Glauber dynamics of the Widom–Rowlinson mixture on the kagome lattice

Every site of the kagome lattice (each site has 4 neighbours) has a particle A or B, or none (0). A configuration's weight has a factor 0 per bond that joins A to B and 1/2 per particle. At rate 1 each site is redrawn given the rest. Bound the generator's least nonzero decay rate Δ, for all large periodic systems whose sides are multiples of 6 cells.

All bounds and ranges are rounded outwards (lower limits down, upper ones up). The percentage width comes from the printed bounds.

Dobrushin's bound. A one-site difference between two coupled copies heals at rate 1. It spreads to a neighbour no faster than its influence, the total variation by which it changes that neighbour's law. So Δ ≥ 1 − Σ influence. Throughout, outside neighbours are treated as independent, even if shared or adjacent, which only adds cases. A site's law, as one neighbour (the partner) changes, with one row for each value of its odds, up to symmetry:
other neighbours | odds A:0:B without the partner | odds if the partner is A, 0, B | influence
AAB | 0:1:0 | 0:1:0, 0:1:0, 0:1:0 | 0
000 | 1:2:1 | 1:2:0, 1:2:1, 0:2:1 | 1/3
AAA | 1:2:0 | 1:2:0, 1:2:0, 0:1:0 | 1/3
Here 1 − (4·1/3) is −1/3, so it fails.

Pairs. Minus the generator is a sum H of projectors hₓ = 1 − (conditional average over site x), which commute unless adjacent, so H² ≥ H + Σ{h,h′} over bonds. Also {h,h′} ≥ −c(h + h′), with c the two sites' maximal correlation given the rest. The largest distinct values:
their odds without each other | joint weights | c²
1:2:0, 0:2:1 | [[0,1,0], [0,2,1], [0,0,0]] | 1²/(1·3·3·1) = 1/9
So the largest c equals the largest influence, and this gains nothing on Dobrushin.

Clusters. A semidefinite program shares the products in H² among the bonds and the connected sets of k sites, so that each set's Σb{h,h′} + Σah is ≥ 0 for every boundary. Then Δ ≥ 1 − Σa, summed over the sets that contain a site.
k | shapes | boundary cases | Δ ≥ (each a constant) | Δ ≥ (each a depends on the neighbours) | unknowns in the latter | seconds
2 | 1 | 9 | fails (≈ −0.33) | fails (≈ −0.33) | 7 | 0.02
3 | 2 | 67 | fails (≈ −0.041) | 0.0113 | 39 | 0.3
Without the positive products of non-neighbours, k = 3 gives 0.0113.

Upper bound. Δ ≤ ⟨H²⟩/⟨H⟩ for any test function. Take Σεₓuₓ, with u = 1, 0, −1 on A, 0, B and ε of one sign. With dₓ = hₓuₓ, the ratio is 1 + 2Σ_bonds Re(ε*ε′)⟨dd′⟩/Σ_sites |ε|²⟨d²⟩. Each average lies between its extremes over all boundary conditions of a surrounding patch:
patch | ⟨d²⟩ | ⟨dd′⟩ | Δ ≤
7 sites (0.04 s) | 0.214 to 0.41 | −0.127 to −0.031 | 0.698
10 sites (0.05 s) | 0.214 to 0.316 | −0.0799 to −0.0312 | 0.606
12 sites (0.2 s) | 0.214 to 0.27 | −0.0678 to −0.0312 | 0.538
Per cell, the last is 1 + (−12·0.0312)/(3·0.27). So 0.0113 ≤ Δ ≤ 0.538, a width of 98% of the upper bound.